Driven Jaynes–Cummings model: fourth level of a sector

A doublet (σz = ±1, σ₊ = σ₋† = |↑⟩⟨↓|) couples to an untruncated oscillator a. In units of a's quantum,
H = a†a + 2.5σz + 0.4(aσ₊ + a†σ₋) + 1.5(σ₊ + σ₋).
Enclose the fourth-lowest eigenvalue E among the states that H connects to |0,↓⟩ (no quanta).

Bounds are rounded outwards (lower ones down, upper ones up). Gaps and percentage errors come from the printed numbers.

aσ₊ annihilates |0,↓⟩, and σ₊ and a†σ₋ alternately generate |0,↓⟩, |0,↑⟩, |1,↓⟩, |1,↑⟩, |2,↓⟩, …. In this chain d(n) = ⟨n|H|n⟩ and β(n) = ⟨n−1|H|n⟩², counting sites from 0.
|j,↓⟩: d(2j) = j − 2.5, β(2j) = 0.16j.
|j,↑⟩: d(2j+1) = j + 2.5, β(2j+1) = 2.25.
Thus d = −2.5, 2.5, −1.5, 3.5, −0.5, 4.5, 0.5, 5.5, … and β = 0, 2.25, 0.16, 2.25, 0.32, 2.25, 0.48, 2.25, ….

For any weight q > 0, a link can lower the energy by at most qψ(n)² + (β/q)ψ(n−1)², by a completed square. So H ≥ diag R, with R(n) = d(n) − q(n) − β(n+1)/q(n+1) and q(0) = 0. For the tail, q(2j) = 0.2j and q(2j+1) = 4 give
R(2j) = j − 2.5 − 0.2j − 0.5625 = 0.8j − 3.0625,
R(2j+1) = j + 2.5 − 4 − 0.8 = j − 2.3.
Beyond site 10, R(n) ≥ R(12) = 1.7375 ≥ x = −0.011, so there the pivots of H − x, eliminated inwards by p(n) = d(n) − x − β(n+1)/p(n+1), are at least q(n). From q(11) = 4, rounding down:
p(10): 2.511 − 2.25/4 → 1.948
p(9): 6.511 − 0.8/1.948 → 6.1
p(8): 1.511 − 2.25/6.1 → 1.142
p(7): 5.511 − 0.64/1.142 → 4.95
p(6): 0.511 − 2.25/4.95 → 0.056
p(5): 4.511 − 0.48/0.056 → −4.061
p(4): −0.489 + 2.25/4.061 → 0.065
p(3): 3.511 − 0.32/0.065 → −1.413
p(2): −1.489 + 2.25/1.413 → 0.103
p(1): 2.511 − 0.16/0.103 → 0.957
p(0): −2.489 − 2.25/0.957 → −4.841
With three negative pivots, Sylvester's law of inertia allows at most three levels below x, so E ≥ −0.011.

Cutting the chain after site 10 can only raise each level (Ritz). At x = −0.009, rounding up:
p(10): 2.509 → 2.509
p(9): 6.509 − 0.8/2.509 → 6.191
p(8): 1.509 − 2.25/6.191 → 1.146
p(7): 5.509 − 0.64/1.146 → 4.951
p(6): 0.509 − 2.25/4.951 → 0.055
p(5): 4.509 − 0.48/0.055 → −4.218
p(4): −0.491 + 2.25/4.218 → 0.043
p(3): 3.509 − 0.32/0.043 → −3.932
p(2): −1.491 + 2.25/3.932 → −0.918
p(1): 2.509 + 0.16/0.918 → 2.684
p(0): −2.491 − 2.25/2.684 → −3.329
Four are negative, so E < −0.009.

Likewise, with more digits and enough sites to converge, for levels 1 to 5:
level | uncoupled | lower | upper
1 | −2.5 | −2.9265 | −2.9264
2 | −1.5 | −1.9546 | −1.9545
3 | −0.5 | −0.9826 | −0.9825
4 | 0.5 | −0.0105 | −0.0104
5 | 1.5 | 0.9618 | 0.9619
Levels 1 and 2 stay at least 0.971 apart.

Levels 3 to 5 have the mean spacing D ≈ 0.972. Each row is a separate certificate, whose pivots keep more digits than the worked ones.
last site kept | lower (pivots) | upper (chain cut there) | gap/D | time
3 | −1.47 (tail) | 3.93 | 5.6 | 3 ms
4 | −0.67 (tail) | 2.94 | 3.7 | 3 ms
6 | −0.12 | 0.43 | 0.57 | 3 ms
8 | −0.020 | 0.000 | 0.021 | 3 ms
11 | −0.010440 | −0.010425 | 1.5e-5 | 3 ms
13 | −0.010430381 | −0.010430340 | 4.2e-8 | 3 ms
(tail): set by the least R further out.

The uncertified eigenvector's largest weights are 83.7% on |3,↓⟩, 7.7% on |3,↑⟩ and 4.0% on |2,↓⟩, with ⟨a†a⟩ ≈ 2.99 and ⟨σz⟩ ≈ −0.830. Second-order perturbation theory about site 6 gives 0.5 − 0.48/4 − 2.25/5 ≈ −0.070, which is too low by 6.1% of D.